Three spinless fermions in a triple well, in one dimension

Three spinless fermions (ħ = m = 1) move in the continuum on the whole line, in the potential v(x) = −5 exp(−(x + 2.5)²) − 5 exp(−x²) − 5 exp(−(x − 2.5)²). They have the Rydberg-dressed repulsion w(r) = 1/[1 + r⁶]. E is the lowest level, and E′ the second level.

Bounds, including those on v and orbital energies, are rounded outwards (lower ones down, upper ones up). Gaps come from the printed numbers.

Cutting the line at ±8 with Neumann conditions can only lower E, and v ≥ −0.001 outside. With one, two or three particles out there, their repulsion dropped and the rest bounded as below, the energy is at least −7.460 − 0.001 = −7.461, −3.804 − 2 × 0.001 = −3.806 or −3 × 0.001 = −0.003. So a lower bound for |x| < 8 holds on the whole line, up to −7.461.

Inside the cuts, orbitals 1 to 5 have energies of at least −3.8033, −3.6741, −3.5782, −1.9152, −1.4305. Dropping w gives E ≥ −3.8033 − 3.6741 − 3.5782 = −11.0556.

A preliminary trial state gives E ≤ −10.98. Bazley's inequality w ≥ P[P(w + c)⁻¹P]⁻¹P − c holds for any projection P and shift c > 0. If P keeps the orbital products with energy under the cutoff −10.98 + 3c, all others stay at or above −10.98, and a finite matrix gives the bound. Projected singly, the pairs in the orbitals (1,2,3), even or odd under exchange, would trade means for harmonic means:
pair | number | ⟨w⟩ | 1/⟨1/(w + 0.5)⟩ − 0.5
(1,2) odd | 1 | 0.180 − 0.159 ≈ 0.021 | 0.013
(1,3) odd | 1 | 0.308 − 0.274 ≈ 0.034 | 0.022
(2,3) odd | 1 | 0.283 − 0.266 ≈ 0.017 | 0.011
First order is about −11.0556 + 0.021 + 0.034 + 0.017 ≈ −10.984. The cutoff −9.48 keeps one state and gives −11.009. The best trial state's main configurations in the first eight orbitals have these uncertified weights.
orbitals | energy | in that matrix's lowest state | in the best trial state
(1,2,3) | −3.8033 − 3.6741 − 3.5782 = −11.0556 | 1.0000 | 0.9980
(1,3,4) | −3.8033 − 3.5782 − 1.9152 = −9.2967 | left out | 0.0009
(2,3,5) | −3.6741 − 3.5782 − 1.4305 = −8.6828 | left out | 0.0006
all others | – | under 0.0005 | 0.0005

Rayleigh–Ritz with walls at ±8 gives upper bounds, and gaps are relative to w's effect, 0.0659.
c | cutoff | Neumann states | lower | upper | gap | time
0.5 | −9.48 | 1 | −11.009 | −10.983 | 39% | 20 ms
1 | −7.98 | 10 | −10.9968 | −10.9871 | 15% | 30 ms
2 | −4.98 | 64 | −10.9916 | −10.9890 | 3.9% | 30 ms
3 | −1.98 | 219 | −10.99015 | −10.98959 | 0.85% | 60 ms
5 | 4.02 | 869 | −10.989803 | −10.989722 | 0.12% | 0.32 s
So −10.989803 ≤ E ≤ −10.989722. Removing particles in turn leaves two particles in [−7.45974, −7.45973], costing 3.529982 to 3.530073, then one particle in [−3.80321, −3.80320], costing 3.65652 to 3.65654.

The same method encloses the other states.
state | bound without w (inside the cuts) | main orbitals and weight | lower | upper | minus E
second level | −9.3926 | (1,2,4), 89% | −9.11103 | −9.11072 | [1.878692, 1.879083]
third level | −9.2967 | (1,3,4), 84% | −8.93435 | −8.93396 | [2.055372, 2.055843]

Other repulsions give:
w | E | E′ − E
0.1/[1 + r⁶] | [−11.04829, −11.04827] | [1.69158, 1.69165]
0.25/[1 + r⁶] | [−11.03789, −11.03783] | [1.73085, 1.73113]
0.5/[1 + r⁶] | [−11.02125, −11.02107] | [1.78788, 1.78873]
1.5/[1 + r⁶] | [−10.9615, −10.9604] | [1.9441, 1.9480]